Which orbitals give the best lower bound from a few operators: 6 electrons in 5 orbitals of the molecule ON(F)F with its N–O–H angle at 95°

The molecule F₂HNO (SMILES ON(F)F, with its heavy atoms numbered from the left), with its N–O–H angle set to 95°. Bond lengths in Å: O–N 1.30; O–H 0.98. We keep 6 electrons in 5 atom-centred combinations of RHF/cc-pVDZ orbitals, and freeze the other 28. They are 1 = sp(O→N), 2 = sp(N→O), 3 = sp(O→H), 4 = s(H), 5 = p(O).

Let a_p and b_p remove an up and a down electron from orbital p, and E_pq = a_p†a_q + b_p†b_q. Then H = Σ h_pq E_pq + ½ Σ (pq|rs) (E_pq E_rs − δ_qr E_ps) is defined by these rounded integrals, with h_pq = h_qp and (pq|rs) = (qp|rs) = (rs|pq). Any others are set to zero. That can drop small repulsion integrals, apart from their mean field, which we add to h. With that and the rounding, this H is only a model of the active space. Energies are in millihartree.
h11 = −4310, h22 = −3156, h33 = −4353, h44 = −2655, h55 = −3845, h12 = −622, h13 = −263, h14 = −142, h23 = −158, h24 = −48, h34 = −437
(11|11) = 1017, (11|22) = 581, (11|33) = 833, (11|44) = 431, (11|55) = 768, (22|22) = 963, (22|33) = 454, (22|44) = 333, (22|55) = 463, (33|33) = 1046, (33|44) = 546, (33|55) = 765, (44|44) = 778, (44|55) = 422, (55|55) = 757
(12|12) = 19, (13|13) = 78, (14|14) = 5, (15|15) = 67, (23|23) = 4, (24|24) = 2, (25|25) = 10, (34|34) = 21, (35|35) = 70, (45|45) = 7
(11|12) = 24, (11|13) = 39, (11|14) = 20, (11|23) = 10, (11|24) = −5, (11|34) = −20, (22|12) = 43, (22|13) = 39, (22|14) = 15, (22|23) = −7, (22|24) = −16, (22|34) = 3, (33|12) = −5, (33|13) = 32, (33|14) = 15, (33|23) = 15, (33|24) = −3, (33|34) = 5, (44|12) = 7, (44|13) = 25, (44|23) = 11, (44|24) = −4, (44|34) = 45, (55|12) = 4, (55|13) = 13, (55|14) = 15, (55|23) = 9, (55|24) = −3, (55|34) = −11
(12|13) = 11, (12|34) = 3, (13|14) = −3, (13|23) = −3, (13|24) = 2, (13|34) = 9, (15|25) = 7, (15|35) = 26, (15|45) = 4, (25|35) = 5, (25|45) = 2, (35|45) = 4

E₀ is the lowest energy of this finite-basis H for 6 electrons with total spin 0. ⟨H⟩ is linear in the moments γ_pq = ⟨E_pq⟩ and Γ(pq|rs) = ⟨E_pq E_rs⟩ − δ_qr γ_ps, the spin-free one- and two-electron reduced density matrices (RDMs). As H is real, we can take the state to be real, with γ_pq = γ_qp and Γ(pq|rs) = Γ(rs|pq) = Γ(qp|sr). Minimizing ⟨H⟩ over all values of the moments that meet a chosen set of necessary conditions is a semidefinite program, and gives a lower bound (the variational 2-RDM method, or bootstrap).

Our operators are the excitations E_pq, the triplet excitations M_pq = √6 b_p†a_q, the singlet pairs S_pq = b_q a_p + b_p a_q, the triplet pairs T_pq = √6 a_q a_p, the hole pairs S† and T†, and c_p = √2 a_p and c†. The square roots only clear fractions. Averaging a state over all directions of its spin leaves γ and Γ unchanged, so we always do so, for trial states too. Then γ and Γ determine the averages of our operators' products. Normal ordering gives
⟨E_pq†E_rs⟩ = δ_pr γ_qs + Γ(qp|rs)
⟨S_pq†S_rs⟩ = Γ(pr|qs) + Γ(ps|qr)
For holes, add 2δ_pq w_rs + 2δ_rs w_pq − δ_ps w_rq − δ_rq w_ps to each Γ(pq|rs), where w = δ − γ.

The N-representability conditions that we impose are:
- Sum rules, two for the number of electrons and one for the total spin: Σ γ_pp = 6, Σ_r Γ(pq|rr) = 5γ_pq and Σ_r Γ(pr|rq) = −γ_pq.
- Box bounds: 0 ≤ γ_pp ≤ 2, 0 ≤ Γ(pp|qq) ≤ 4, and any other γ is within ±1 and Γ within ±2.
- ⟨A†A⟩ ≥ 0 for each single operator A above.
- The square O†O has ⟨O†O⟩ ≥ 0 for every real combination O of the operators in a chosen basis, so that their moment matrix ⟨A†B⟩ is positive semidefinite. It has a block for each type of operator, and the constant 1 counts as type E. Complete blocks give the P (S, T), Q (S†, T†) and G (E, M) conditions.

This H is small enough to diagonalize, so we do that first. To make a trial state, we take the main kets of the exact lowest state, and optimize and round their amplitudes. This trial state, which we don't normalize, gives an upper bound. In its kets, pq creates the singlet pair a_p†b_q† + a_q†b_p†, and pp creates a_p†b_p†.
ψ = 100|12 33 55⟩ + 85|11 33 55⟩ + 83|22 33 55⟩ + 79|12 34 55⟩ + 73|11 34 55⟩ + 57|22 34 55⟩ + 41|11 44 55⟩ + 39|12 44 55⟩ + 26|22 44 55⟩ − 4|14 33 55⟩ − 3|11 22 33⟩ − 3|11 22 55⟩ − 3|13 22 55⟩ + 3|13 24 55⟩ − 3|14 22 55⟩ − 3|24 33 55⟩ − 2|11 22 34⟩
Its energy is U ≈ −15376.661, and its correlation energy, counted from the determinant of its most occupied natural orbitals, is 40. The orbitals hold 1.07, 0.93, 1.36, 0.64 and 2.00 electrons. By the gap we mean U minus the lower bound, and by a gain or loss a rise or fall of the lower bound. We also solve with complete blocks beforehand, and use that bound and E₀ to judge our progress and decide when to stop.

We start with these operators in the basis:
Complete blocks: M
The bound is then −15459.5.

A complete block is the same condition in any orbitals, but a few operators are not, and nor are the box bounds. We add up to 15 operators in these orbitals, and then start again in localized orbitals that span the same space. To set that budget, we made a first run in each set of orbitals, not shown here. Each could go past 12 operators while its gap was still large, but had to stop once it had 24 or more. They added 16 and 15 respectively. We took the smallest number, but at least 12. At each step we look for single operators or small groups that would rule out the current minimizer, and shortlist them, mainly by cheap estimates that use ψ. We try each candidate by solving again, and keep the one that raises the bound most per operator. Those that we show or work through are picked afterwards: the winner, and a sample that favours large gains and violations. Choices are made before rounding, and ties or very near ties are broken arbitrarily. Gains, losses and computed bounds follow from the rounded gaps, so a very small gain or loss shows as zero. Moments, matrix entries, weights and other diagnostics are each rounded from unrounded values, so they can disagree in the last digits, or show as zero when small. Numbers are computed in floating point unless they are called proved. Proved bounds are rounded outwards, and the windows between them come from the printed numbers, as do percentages. By the minimizer we mean the optimal moments, taken near their analytic centre if they aren't unique.

The dual solution is a certificate: it writes ⟨H⟩ as the bound plus nonnegative terms, such as weighted squares. A term's slack is its value in ψ, so the slacks add up to the gap and show where the bound, or ψ, falls short. In a tight certificate, an operator's square can therefore have a large weight only if the operator nearly annihilates ψ. A certificate's split into squares isn't unique, so squares that we quote in different places can come from different splits. In tables, O combines the new operators, and perhaps some already in the basis, so that its square has a negative average at the minimizer.

Step 1. The gap is 82.8. We try 22 candidates, and show 10.
Terms with most slack, taking at most one from each block: the square of M12 − 0.88 M34 − 0.87 M21 − 0.79 M11 + … with weight 40 has 31.
The off-diagonal moments that lower the minimizer's energy most, relative to ψ, are Γ(35|35) = −0.11 (0.00 in ψ; coefficient 70 in ⟨H⟩, counting every term with this moment), Γ(15|15) = −0.12 (−0.01 in ψ; coefficient 67 in ⟨H⟩), Γ(34|44) = 0.21 (0.26 in ψ; coefficient 90 in ⟨H⟩) and Γ(12|22) = 0.40 (0.45 in ψ; coefficient 86 in ⟨H⟩).
add | O | ⟨O†O⟩ | in ψ | gain
E11, E12, E44 | E11 − 0.9 E44 − 0.5 E12 | −0.46 | 0.32 | 26.4
E22, E33, E34 | E33 − 0.9 E22 − 0.6 E34 | −0.54 | 0.35 | 29.8
S12, S22 | S22 − 0.5 S12 | −0.14 | 0.092 | 8.0
S33, S44 | S44 − 0.3 S33 | −0.15 | 0.020 | 10.1
S34, S44 | S44 − 0.3 S34 | −0.14 | 0.047 | 8.6
S34, S44, S55 | S44 − 0.3 S34 + 0.1 S55 | −0.16 | 0.087 | 13.2
S12†, S22† | S22† + 0.7 S12† | −0.29 | 0.056 | 19.8
S33†, S55† | S55† + 0.8 S33† | −0.31 | 0.17 | 4.8
T13†, T23†, T24† | T24† − 0.7 T13† + 0.6 T23† | −0.29 | 0.17 | 5.7
T14†, T23†, T24† | T24† + 0.5 T23† + 0.4 T14† | −0.28 | 0.20 | 8.1
We keep E22, E33 and E34. The operator E33 − 1.5 E34 takes an electron from the antibonding combination of sp(O→H) and s(H), φ3 − 1.5φ4 (where φ_p is orbital p), which holds only 0.019 electrons. So its square averages to only 0.088 in ψ, against 2.2 for E33 alone. The new certificate has E33 in the square of E33 − 0.9 E34 − 0.52 E22, with weight 153, and its cross terms with E33 supply −275 of the coefficient −874 of γ34 in ⟨H⟩.

Step 2. The gap is 53.0. We try 22 candidates, and show 7.
Terms with most slack: the square of E33 − 0.9 E34 − 0.52 E22 with weight 153 has 15; the square of M12 − 0.96 M21 − 0.85 M11 + 0.48 M22 + … with weight 56 has 11.
Off the diagonal, the energy is lowered most by Γ(35|35) = −0.09 (0.00 in ψ; coefficient 70 in ⟨H⟩), Γ(15|15) = −0.09 (−0.01 in ψ; coefficient 67 in ⟨H⟩) and γ23 = 0.038 (0.026 in ψ; coefficient −316 in ⟨H⟩).
add | O | ⟨O†O⟩ | in ψ | gain
E12 | E33 − 0.6 E22 − 0.6 E34 − 0.3 E12 | −0.048 | 0.086 | 7.2
E21 | E22 − 0.7 E33 + 0.6 E34 − 0.5 E21 | −0.12 | 0.059 | 16.2
E44 | E34 − 0.9 E33 + 0.5 E44 | −0.020 | 0.11 | 3.9
S33, S44 | S44 − 0.3 S33 | −0.13 | 0.020 | 8.3
S11†, S22† | S11† − 0.9 S22† | −0.23 | 0.018 | 12.5
S12†, S22† | S22† + 0.7 S12† | −0.22 | 0.056 | 15.9
S34†, S44† | S34† + S44† | −0.24 | 0.092 | 8.2
We keep E21, which moves an electron from sp(O→N) to sp(N→O). The operator E21 − 1.1 E22 takes an electron from the antibonding combination of sp(O→N) and sp(N→O), φ1 − 1.1φ2, which holds only 0.019 electrons. So its square averages to only 0.058 in ψ, against 1.6 for E21 alone. The new certificate has E21 in the square of E22 − 0.9 E33 + 0.82 E34 − 0.52 E21, with weight 138.

Step 3. The gap is 36.8. We try 22 candidates, and show 7.
(a) The minimizer has Γ(11|44) = 0.79 (0.72 in ψ) and Γ(22|44) = 0.64 (0.57 in ψ). For A = E44, B = E11, C = E22 and D = E33,
⟨A†A⟩ = γ44 + Γ(44|44) = 0.72
⟨A†B⟩ = Γ(11|44) = 0.789, ⟨B†B⟩ = γ11 + Γ(11|11) = 1.50
⟨A†C⟩ = Γ(22|44) = 0.635, ⟨B†C⟩ = Γ(11|22) = 0.692, ⟨C†C⟩ = γ22 + Γ(22|22) = 1.19
⟨A†D⟩ = Γ(33|44) = 0.589, ⟨B†D⟩ = Γ(11|33) = 1.428, ⟨C†D⟩ = Γ(22|33) = 1.289, ⟨D†D⟩ = γ33 + Γ(33|33) = 2.10
So O = A − 0.9B − 0.9C + 0.9D has ⟨O†O⟩ = −0.18, against 0.013 in ψ.
Adding E11 and E44 gains 13.8, and separately they gain 1.0 and 0.2.
(b) The minimizer has Γ(15|15) = −0.11 (−0.01 in ψ; coefficient 67 in ⟨H⟩), Γ(55|55) = 1.922 (2.00 in ψ), Γ(35|35) = −0.065 (0.00 in ψ; coefficient 70 in ⟨H⟩), γ11 = 1.08, γ33 = 1.34, γ55 = 1.961, Γ(11|11) = 0.41, Γ(13|13) = −0.04 and Γ(33|33) = 0.76. For O = S55† + 0.5 S33† + 0.4 S11†,
⟨O†O⟩ = [4 − 4γ55 + 2Γ(55|55)] + 0.25[4 − 4γ33 + 2Γ(33|33)] + 0.16[4 − 4γ11 + 2Γ(11|11)] + 2Γ(35|35) + 1.6Γ(15|15) + 0.8Γ(13|13) = 0.00 + 0.04 + 0.08 − 0.13 − 0.18 − 0.03 = −0.22, against 0.16 in ψ.
Adding S11†, S33† and S55† gains 6.1.
Gains from other candidates: E12 → 4.6; S33 and S44 → 5.2; S11†, S12† and S55† → 8.5; S12† and S22† → 7.6; S34† and S44† → 6.1.
We keep E11 and E44. The sum E11 + E22 counts the electrons in sp(O→N) and sp(N→O) together, and that number fluctuates much less than its parts: its variance is 0.0024 in ψ, against 0.41 for E11 alone. The new certificate has E11 in the square of E44 − 0.92 E11 − 0.63 E22 − 0.17 E21 + …, with weight 143, and its cross terms with E11 supply 44 of the coefficient 48 of Γ(11|12) in ⟨H⟩.

Step 4. The gap is 23.01. We try 22 candidates, and show 6.
Slack in each block or other part of the certificate, leaving out any that rounds to zero: E 6.6, M 16.4.
Terms with most slack: the square of E34 − 0.7 E33 + 0.51 E22 − 0.43 E21 + … with weight 164 has 6; the square of M15 + 0.96 M35 + 0.81 M25 − 0.78 M53 + … with weight 14 has 3.1.
(a) The minimizer has Γ(35|35) = −0.058 (0.00 in ψ; coefficient 70 in ⟨H⟩), Γ(15|15) = −0.073 (−0.01 in ψ; coefficient 67 in ⟨H⟩), Γ(55|55) = 1.970 (2.000 in ψ), γ11 = 1.08, γ33 = 1.34, γ55 = 1.985, Γ(11|11) = 0.46, Γ(13|13) = −0.06 and Γ(33|33) = 0.80. For O = S55† + 0.4 S33† + 0.3 S11†,
⟨O†O⟩ = [4 − 4γ55 + 2Γ(55|55)] + 0.16[4 − 4γ33 + 2Γ(33|33)] + 0.09[4 − 4γ11 + 2Γ(11|11)] + 1.6Γ(35|35) + 1.2Γ(15|15) + 0.48Γ(13|13) = 0.000 + 0.038 + 0.054 − 0.093 − 0.088 − 0.029 = −0.118, against 0.090 in ψ.
Adding S11†, S33† and S55† gains 4.50.
(b) The minimizer has Γ(11|22) = 0.63 (0.58 in ψ) and Γ(22|22) = 0.318 (0.349 in ψ). For A = E11, B = E22, C = E12 and D = E21,
⟨A†A⟩ = γ11 + Γ(11|11) = 1.537
⟨A†B⟩ = Γ(11|22) = 0.6326, ⟨B†B⟩ = γ22 + Γ(22|22) = 1.256
⟨A†C⟩ = γ12 + Γ(11|12) = 1.4897, ⟨B†C⟩ = Γ(12|22) = 0.4368, ⟨C†C⟩ = γ22 + Γ(12|21) = 1.531
⟨A†D⟩ = Γ(11|12) = 0.5246, ⟨B†D⟩ = γ12 + Γ(12|22) = 1.4018, ⟨C†D⟩ = Γ(12|12) = 0.3778, ⟨D†D⟩ = γ11 + Γ(12|21) = 1.668
So O = A − B − 0.83C + 0.7D has ⟨O†O⟩ = −0.015, against 0.025 in ψ.
Adding E12 gains 5.49.
Gains from other candidates: E43 → 3.73; S22†, S33† and S55† → 4.50; S33† and S55† → 2.01; S44† and S55† → 0.89.
We keep E12, which moves an electron from sp(N→O) to sp(O→N). The operator E12 − 0.9 E11 takes an electron from the antibonding combination of sp(N→O) and sp(O→N), φ2 − 0.9φ1, which holds only 0.019 electrons. So its square averages to only 0.055 in ψ, against 1.5 for E12 alone. The new certificate has E12 in the square of E22 − 0.99 E11 + 0.87 E12 − 0.72 E21 + …, with weight 165, and its cross terms with E12 supply −283 of the coefficient −1244 of γ12 in ⟨H⟩.

Step 5. The gap is 17.52. We try 22 candidates, and show 6.
Off the diagonal, the energy is lowered most by γ13 = 0.024 (0.002 in ψ; coefficient −526 in ⟨H⟩), Γ(13|13) = −0.08 (−0.01 in ψ; coefficient 78 in ⟨H⟩), Γ(15|15) = −0.08 (−0.01 in ψ; coefficient 67 in ⟨H⟩) and γ23 = 0.040 (0.026 in ψ; coefficient −316 in ⟨H⟩).
add | O | ⟨O†O⟩ | in ψ | gain
E32 | E11 + E22 − E33 − E44 + 0.1 E32 | −0.0062 | 0.0050 | 0.45
E43 | E34 + E44 − 0.7 E33 − 0.4 E43 − 0.2 E11 | −0.023 | 0.0092 | 2.25
E55 | E34 + E44 − 0.84 E55 + 0.1 E21 | −0.010 | 0.018 | 0.39
S11†, S33†, S55† | S55† + 0.4 S33† + 0.3 S11† | −0.11 | 0.090 | 4.12
S22†, S33†, S55† | S55† + 0.4 S33† + 0.2 S22† | −0.087 | 0.070 | 4.08
T12†, T23†, T34† | T12† + 0.8 T34† − 0.1 T23† | −0.074 | 0.0030 | 1.47
We keep E43, which moves an electron from sp(O→H) to s(H). The operator E43 − 1.5 E44 takes an electron from the antibonding combination of sp(O→H) and s(H), φ3 − 1.5φ4, which holds only 0.019 electrons. So its square averages to only 0.089 in ψ, against 1.9 for E43 alone. The new certificate has E43 in the square of E44 + 0.82 E34 − 0.43 E33 − 0.37 E43 + …, with weight 194, and its cross terms with E43 supply −143 of the coefficient −874 of γ34 in ⟨H⟩.

Steps 6 to 9, showing only what we keep:
step | gap | add | O | ⟨O†O⟩ | in ψ | gain
6 | 15.27 | S11†, S12†, S33†, S55† | S55† + 0.7 S11† + 0.6 S33† + 0.4 S12† | −0.20 | 0.11 | 4.71
7 | 10.56 | S13† | S55† + 0.3 S13† + 0.1 S11† | −0.018 | 0.027 | 1.27
8 | 9.29 | S22† | S22† + 0.9 S12† | −0.010 | 0.0050 | 0.66
9 | 8.63 | E32 | E11 + E22 − E33 − E44 + 0.1 E32 | −0.0056 | 0.0050 | 0.49

With 15 operators added, the bound is −15384.80 and the gap is 8.14.

The sum-of-squares certificate for the conditions that we chose, rounded to rational numbers and verified in exact arithmetic, proves E₀ ≥ −15384.81. These are some of its main squares:
weight | operator | slack
267 | E11 − 0.57 E44 − 0.48 E12 + 0.42 E21 + … | 0.3
205 | M11 + 0.51 M22 + 0.4 M21 + 0.24 M44 + … | 0.6
181 | M33 − 0.44 M34 + 0.35 M44 + 0.32 M43 + … | 0.7
The operator E11 − 1.1 E12 takes an electron from the antibonding combination of sp(O→N) and sp(N→O), φ1 − 1.1φ2, which holds only 0.019 electrons. So its square averages to only 0.064 in ψ, against 1.6 for E11 alone.

With the trial state, we have proved −15384.81 ≤ E₀ ≤ −15376.66, a window of 8.15, or 20% of ψ's correlation energy. Our earlier diagonalization gave E₀ ≈ −15377.31, so the lower bound is off by 7.50 and the upper by 0.65.

Now take localized orbitals. In terms of the first set of orbitals χ, they are:
1 = σ(O–N) ≈ 0.73χ1 + 0.68χ2
2 = σ(O–H) ≈ 0.83χ3 + 0.56χ4
3 = p(O) ≈ χ5
4 = σ*(O–H) ≈ 0.56χ3 − 0.83χ4
5 = σ*(O–N) ≈ 0.68χ1 − 0.73χ2
The integrals are rounded afresh, so E₀ may change a little:
h11 = −4388, h22 = −4232, h33 = −3845, h44 = −2778, h55 = −3074, h12 = −334, h14 = −27, h15 = −535, h24 = −617, h25 = −97, h45 = 27
(11|11) = 873, (11|22) = 565, (11|33) = 630, (11|44) = 478, (11|55) = 767, (22|22) = 856, (22|33) = 648, (22|44) = 699, (22|55) = 544, (33|33) = 757, (33|44) = 539, (33|55) = 601, (44|44) = 661, (44|55) = 464, (55|55) = 735
(12|12) = 30, (13|13) = 47, (14|14) = 15, (15|15) = 205, (23|23) = 54, (24|24) = 174, (25|25) = 27, (34|34) = 22, (35|35) = 30, (45|45) = 17
(11|12) = 39, (11|14) = 10, (11|15) = 14, (11|24) = 121, (11|25) = 38, (22|12) = 34, (22|14) = 17, (22|15) = 135, (22|24) = 94, (22|25) = 20, (33|12) = 20, (33|14) = −2, (33|15) = 152, (33|24) = 162, (33|25) = 10, (33|45) = −11, (44|12) = 17, (44|14) = 12, (44|15) = 103, (44|24) = 10, (44|25) = 9, (44|45) = −4, (55|12) = 23, (55|14) = 3, (55|15) = 8, (55|24) = 126, (55|25) = 26, (55|45) = −6
(12|14) = 16, (12|15) = 7, (12|24) = 6, (12|25) = 24, (12|45) = 18, (13|23) = 21, (13|34) = 8, (13|35) = 28, (14|24) = −7, (14|25) = 16, (14|45) = 14, (15|24) = 70, (15|25) = −4, (15|45) = −3, (23|34) = 27, (23|35) = 13, (24|25) = 2, (24|45) = −5, (25|45) = 19, (34|35) = 7

As before, we first diagonalize H, solve with complete blocks, and make a trial state:
ψ = 500|11 22 33⟩ − 44|22 33 55⟩ − 43|11 33 44⟩ − 9|11 22 55⟩ − 8|15 24 33⟩ − 6|11 22 44⟩ − 6|11 33 55⟩ − 6|12 33 44⟩ − 6|12 33 55⟩ + 5|12 33 45⟩ − 4|11 24 33⟩ + 4|33 44 55⟩ − 3|22 33 44⟩
Its energy is U ≈ −15373.941, and its correlation energy, counted from its first ket, is 40. The orbitals hold 1.98, 1.98, 2.00, 0.02 and 0.02 electrons.

With the same starting basis, the bound is −15436.1.

Step 1. The gap is 62.2. We try 22 candidates, and show 10.
Terms with most slack: the square of M25 + 0.5 M14 + 0.49 M15 − 0.37 M24 + … with weight 93 has 17.
add | O | ⟨O†O⟩ | in ψ | gain
E15, E24, E42 | E15 + 0.5 E24 + 0.4 E42 | −0.29 | 0.22 | 26.0
E15, E24, E42, E51 | E15 + E24 + 0.4 E42 + 0.4 E51 | −0.84 | 0.30 | 38.3
E15, E24, E51 | E24 + 0.5 E15 + 0.4 E51 | −0.29 | 0.22 | 25.3
E15, E42 | E15 + 0.3 E42 | −0.17 | 0.15 | 14.0
E21, E45 | E45 − 0.8 E21 | −0.056 | 0.051 | 1.5
S11†, S33†, S44†, S55† | S33† + 0.8 S11† + 0.2 S55† + 0.1 S44† | −0.22 | 0.077 | 4.7
S11†, S33†, S55† | S33† + 0.9 S11† + 0.2 S55† | −0.19 | 0.043 | 3.9
S24†, S33† | S24† + S33† | −0.055 | 0.0054 | 1.2
T12†, T45† | T12† − 0.2 T45† | −0.11 | 0.20 | 4.6
T14†, T25† | T14† − T25† | −0.12 | 0.15 | 2.2
We keep E15, E24, E42 and E51. To see why E24 and E42 go together, note that E24|11 33 44⟩ = E42|11 22 33⟩. These kets have amplitudes −43 and 500 in ψ, so they cancel in E24 + 0.086 E42. Its square averages to 0.0040 in ψ, against 0.019 for E24 alone. The new certificate has E42 in the square of E15 + 0.6 E24 + 0.16 E51 + 0.12 E42, with weight 226, and its cross terms with E42 supply 56 of the coefficient 140 of Γ(15|24) in ⟨H⟩.

Step 2. The gap is 23.87. We try 22 candidates, and show 9.
Slack by part: single operators 2.4, E 1.5, M 20.0.
Terms with most slack: the square of M24 + 0.88 M15 − 0.54 M21 + 0.39 M54 + … with weight 57 has 6; the square of E15 + 0.6 E24 + 0.16 E51 + 0.12 E42 with weight 226 has 1.5.
add | O | ⟨O†O⟩ | in ψ | gain
E11 | E24 + 0.14 E42 + 0.04 E11 + 0.04 E51 | −0.0067 | 0.010 | 0.94
E14 | E24 + 0.4 E14 + 0.13 E42 + 0.04 E51 | −0.0016 | 0.0054 | 0.12
E22 | E24 + 0.14 E42 + 0.05 E22 + 0.04 E51 | −0.0067 | 0.013 | 0.97
E33 | E24 + 0.14 E42 + 0.05 E33 + 0.04 E51 | −0.0075 | 0.013 | 1.12
S22, S33, S44 | S44 + 0.1 S22 + 0.06 S33 | −0.051 | 0.011 | 4.55
S11†, S33†, S55† | S11† + 0.7 S33† + 0.2 S55† | −0.14 | 0.040 | 7.22
S11†, S55† | S11† + 0.1 S55† | −0.049 | 0.0007 | 5.38
S22†, S33†, S44† | S22† + 0.7 S33† + 0.2 S44† | −0.14 | 0.047 | 6.95
S22†, S44† | S22† + 0.1 S44† | −0.042 | 0.0014 | 4.92
We keep S11† and S55†. Note that S11†|22 33 55⟩ = S55†|11 22 33⟩. These kets have amplitudes −44 and 500 in ψ, so they cancel in S11† + 0.088 S55†. Its square averages to 0.00016 in ψ, against 0.031 for S11† alone. The new certificate has S55† in the square of S11† + 0.11 S55†, with weight 277, and its cross terms with S55† supply 123 of the coefficient 205 of Γ(15|15) in ⟨H⟩.

Step 3. The gap is 18.49. We try 28 candidates, and show 6.
add | O | ⟨O†O⟩ | in ψ | gain
1 | E24 + 0.1 E42 + 0.06 E51 + 0.1 | −0.0076 | 0.0086 | 1.05
E33 | E24 + 0.1 E42 + 0.06 E51 + 0.05 E33 | −0.0083 | 0.0086 | 1.15
S22†, S33†, S44† | S22† + 0.9 S33† + 0.2 S44† + 0.1 S55† | −0.13 | 0.063 | 4.92
S24† | S11† + S24† + 0.1 S55† | −0.018 | 0.0047 | 0.22
S33† | S11† + S33† + 0.2 S55† | −0.11 | 0.036 | 1.84
T15†, T24† | T15† + T24† | −0.066 | 0.0018 | 1.44
We keep S33†, which puts a singlet pair into p(O). Since S33† puts an electron into the nearly full p(O), it nearly annihilates ψ, and its square averages to only 0.0018 there. The new certificate has S33† in the square of S11† + 0.11 S55† + 0.07 S33†, with weight 282, and its cross terms with S33† supply 8.9 of the coefficient 30 of Γ(35|35) in ⟨H⟩.

Step 4. The gap is 16.65. We try 27 candidates, and show 10.
Terms with most slack: the square of M54 + 0.61 M24 + 0.5 M22 − 0.42 M14 + … with weight 29 has 3.4; the square of E24 + 0.39 E15 + 0.14 E42 + 0.09 E51 with weight 342 has 1.4; the square of S15† with weight 260 has 1.0.
(a) The minimizer has Γ(34|34) = −0.10 (−0.02 in ψ; coefficient 22 in ⟨H⟩) and Γ(24|24) = −0.23 (−0.17 in ψ; coefficient 174 in ⟨H⟩). For A = S22†, B = S33†, C = S44† and D = S55†,
⟨A†A⟩ = 4 − 4γ22 + 2Γ(22|22) = 0.043
⟨A†B⟩ = 2Γ(23|23) = −0.006, ⟨B†B⟩ = 4 − 4γ33 + 2Γ(33|33) = 0.012
⟨A†C⟩ = 2Γ(24|24) = −0.46, ⟨B†C⟩ = 2Γ(34|34) = −0.20, ⟨C†C⟩ = 4 − 4γ44 + 2Γ(44|44) = 3.89
⟨A†D⟩ = 2Γ(25|25) = −0.19, ⟨B†D⟩ = 2Γ(35|35) = −0.21, ⟨C†D⟩ = 2Γ(45|45) = 0.00, ⟨D†D⟩ = 4 − 4γ55 + 2Γ(55|55) = 3.90
So O = A + 0.9B + 0.2C + 0.1D has ⟨O†O⟩ = −0.10, against 0.063 in ψ.
Adding S22† and S44† gains 3.08, and separately they gain 0.03 and 1.12.
(b) The minimizer has Γ(24|24) = −0.232 (−0.17 in ψ; coefficient 174 in ⟨H⟩), Γ(22|24) = −0.091 (−0.02 in ψ; coefficient 188 in ⟨H⟩), γ24 = −0.081 (−0.01 in ψ; coefficient −1234 in ⟨H⟩), γ22 = 1.97, γ44 = 0.0364, Γ(22|22) = 1.96 and Γ(24|42) = −0.0034. For O = E24 + 0.12 E42 + 0.05 E22,
⟨O†O⟩ = [γ44 + Γ(24|42)] + 0.0144[γ22 + Γ(24|42)] + 0.0025[γ22 + Γ(22|22)] + 0.24Γ(24|24) + 0.1[γ24 + Γ(22|24)] + 0.012Γ(22|24) = 0.0330 + 0.0283 + 0.0098 − 0.0557 − 0.0172 − 0.0011 = −0.0029, against 0.013 in ψ.
Adding E22 gains 1.08.
Gains from other candidates: the constant → 1.03; E33 → 1.09; E55 → 0.33; S12† → 0.33; S15† → 0.30; S24† → 0.45; S44† → 1.12; T15† and T24† → 1.54.
We keep S22† and S44†. Note that S22†|11 33 44⟩ = S44†|11 22 33⟩. These kets have amplitudes −43 and 500 in ψ, so they cancel in S22† + 0.086 S44†. Its square averages to 0.00059 in ψ, against 0.030 for S22† alone. The new certificate has S44† in the square of S22† + 0.12 S44† + 0.1 S11† + 0.1 S33† + …, with weight 214, and its cross terms with S44† supply 99 of the coefficient 174 of Γ(24|24) in ⟨H⟩.

Steps 5 and 6, showing only what we keep:
step | gap | add | O | ⟨O†O⟩ | in ψ | gain
5 | 13.57 | E11, E22, E44, E55 | E44 − E55 − 0.7 E11 + 0.7 E22 | −0.079 | 0.012 | 5.83
6 | 7.74 | E12, E21 | E11 + E21 − E22 − 0.9 E44 + 0.8 E55 − 0.7 E12 | −0.030 | 0.015 | 2.33

With 15 operators added, the bound is −15379.35 and the gap is 5.41.

The sum-of-squares certificate for the conditions that we chose, rounded to rational numbers and verified in exact arithmetic, proves E₀ ≥ −15379.35. These are some of its main squares:
weight | operator | slack
590 | E15 + 0.12 E24 + 0.1 E51 + 0.06 E42 + … | 0.3
394 | E24 + 0.09 E42 + 0.05 E12 + 0.05 E51 + … | 0.2
128 | E44 − 0.99 E11 + 0.99 E22 − 0.93 E55 + … | 1.0

With the trial state, we have proved −15379.35 ≤ E₀ ≤ −15373.94, a window of 5.41, or 14% of ψ's correlation energy. Our earlier diagonalization gave E₀ ≈ −15374.15, so the lower bound is off by 5.20 and the upper by 0.21.

Each set of orbitals has its own trial state, and complete blocks would leave them gaps of 1.844 and 1.423. So to compare them, we give how far each gap is above that:
operators added, at most | atom-centred orbitals | localized orbitals
0 | 81.0 | 60.8
3 | 51.2 | 60.8
6 | 21.17 | 17.07
9 | 13.43 | 12.15
12 | 8.72 | 12.15
15 | 6.30 | 3.99